Band bottom of a base-centred orthorhombic array of quantum dots with space group Cmce

A particle in the infinite continuum has H = −∇²/(4π²) + V. The cell is spanned by perpendicular vectors of lengths 1, 1.25 and 1.5, with the extra translation (1/2, 1/2, 0). With centres in fractional coordinates, V = −10 in balls of radius 0.22 centred at (0, 0.2, 0.8), (0, 0.3, 0.3), (0, 0.7, 0.7) and (0, 0.8, 0.2); and V = 0 elsewhere. Bound its least energy E₀.

Bounds are rounded outwards (lower ones down, upper ones up), and each term in a sum's upper bound is rounded up. Percentage widths come from the printed numbers.

The balls fill f = 8×(4π/3)×0.22³/1.875 ≈ 0.1903029 of the cell. So ⟨V⟩ ≈ −1.90303, its variance is σ² ≈ 15.40877, and −10 ≤ E₀ ≤ −1.90. Wave vectors are listed in the reciprocal basis, so exp(2πi G·r) is periodic for integers G = (h, j, l) with h + j even, and |G|² = h² + 0.64j² + (4/9)l². The ground state is periodic, and every wave but the constant has kinetic energy t = |G|² ≥ 4/9. Temple's bound fails, since 4/9 − 10 doesn't exceed ⟨V⟩. Capping all those t at 4/9 lowers H to 4/9 + V minus 4/9 times the projector on the constant. So E is a lower bound if 4/9 + V − E is positive, with harmonic mean at least 4/9. At E = −9.65 that mean is 1/(0.1903029/(4/9 − 0.35) + 0.8096971/(4/9 + 9.65)) ≈ 0.477.

The Fourier coefficients are V(G) = V f F S, where F = 3(sin x − x cos x)/x³ at x = 2π|G| × radius, and S is the mean of exp(−2πi G·r) over the centres. Let w sum |V(G)|² over a set of equivalent G, so that by Parseval the w total σ². Among the first shells, it vanishes for (0, 0, 1), (1, 1, 0) and (0, 0, 3). Off the constant, H ≥ t − 10, so by the Schur complement any E below −86/9 with Σ w/(t − 10 − E) ≤ ⟨V⟩ − E is a lower bound. Try E = −9.56, with F and w calculated from unrounded values:

G | count | t | x | F | S | w | w/(t − 0.44) ≤
(0, 0, 2) | 2 | 16/9 | 1.84 | 0.699 | −0.809 | 2.31645 | 1.732
(1, 1, 1) | 8 | 469/225 | 2.00 | 0.654 | 0.095 | 0.11313 | 0.069
(0, 2, 0) | 2 | 2.56 | 2.21 | 0.589 | −0.809 | 1.64448 | 0.776
(0, 2, 1) | 4 | 676/225 | 2.40 | 0.532 | 0.559 | 1.28071 | 0.500
(1, 1, 2) | 8 | 769/225 | 2.56 | 0.482 | 0.559 | 2.10464 | 0.707
(2, 0, 0) | 2 | 4 | 2.76 | 0.417 | 1 | 1.26080 | 0.355

The remaining 6.68856, or 43% of σ², has t ≥ 976/225 and adds at most 1.716. The total, 5.855, is under ⟨V⟩ − E ≥ 7.656, so E₀ ≥ −9.56, which beats −9.65.

In real space, cut out a ball of radius 0.261 around each dot, with a free (Neumann) wall, which can only lower the energy. These don't overlap, and H ≥ 0 between them. At E = −7.44 the radial solution sin(qr)/r has q ≈ 10.053, no node, and u′/u ≈ −12.04 at r = 0.22. The outer solution, with decay rate 17.14 and no slope at the wall, has the lower value −12.13 there. Joined, they make a positive u with Hu ≥ Eu, so E₀ ≥ −7.44, which is better than −9.56.

Now keep all waves below t = Λ, and write [g] for a function's matrix in them. Schur's bound subtracts ([V²] − [V]²)/(Λ − 10 − E) from [V]. Capping the kinetic energy at Λ replaces [V] by [1/(Λ + V − E)]⁻¹ − Λ + E, since a positive g is at least [1/g]⁻¹. Either way, E is a lower bound if t plus that matrix has no eigenvalue below E.

waves | Λ | Ritz (upper) | Schur | capped | width/(⟨V⟩ − E₀) | time
1 | 4/9 | −1.90 | −11.22 | −9.65 | 161% | 3 ms
17 | 2.56 | −4.41 | −10.96 | −8.19 | 79% | 4 ms
43 | 5.64 | −5.51 | −9.26 | −7.28 | 37% | 6 ms
157 | 11.4 | −6.64 | −7.15 | −6.94 | 6.2% | 35 ms
399 | 21.9 | −6.68 | −6.86 | −6.81 | 2.7% | 0.2 s
983 | 40.3 | −6.714 | −6.773 | −6.765 | 1.1% | 2.2 s

So −6.765 ≤ E₀ ≤ −6.714. The table's percentages take ⟨V⟩ − E₀ as 4.81097. From 157 waves on, the width falls about as Λ^−1.4. The Ritz state has kinetic energy 2.4, and 91% of its weight in the balls, which fill 19%.

Second-order perturbation theory has Σw/t ≈ 1.30300 + 0.05427 + 0.64238 + 0.42627 + 0.61579 + 0.31520, plus at most 1.542. Its energy, in [−6.81, −5.25], isn't placed on either side of E₀ by these bounds.

At other strengths:

V scaled by | ⟨V⟩ | capped, one wave | E₀ from 399 waves
−1 | 1.90 | 0.08 | [0.563, 0.591]
0.25 | −0.48 | −2.16 | [−0.830, −0.817]
1 | −1.90 | −9.65 | [−6.81, −6.68]
4 | −7.61 | −39.65 | [−36.12, −35.63]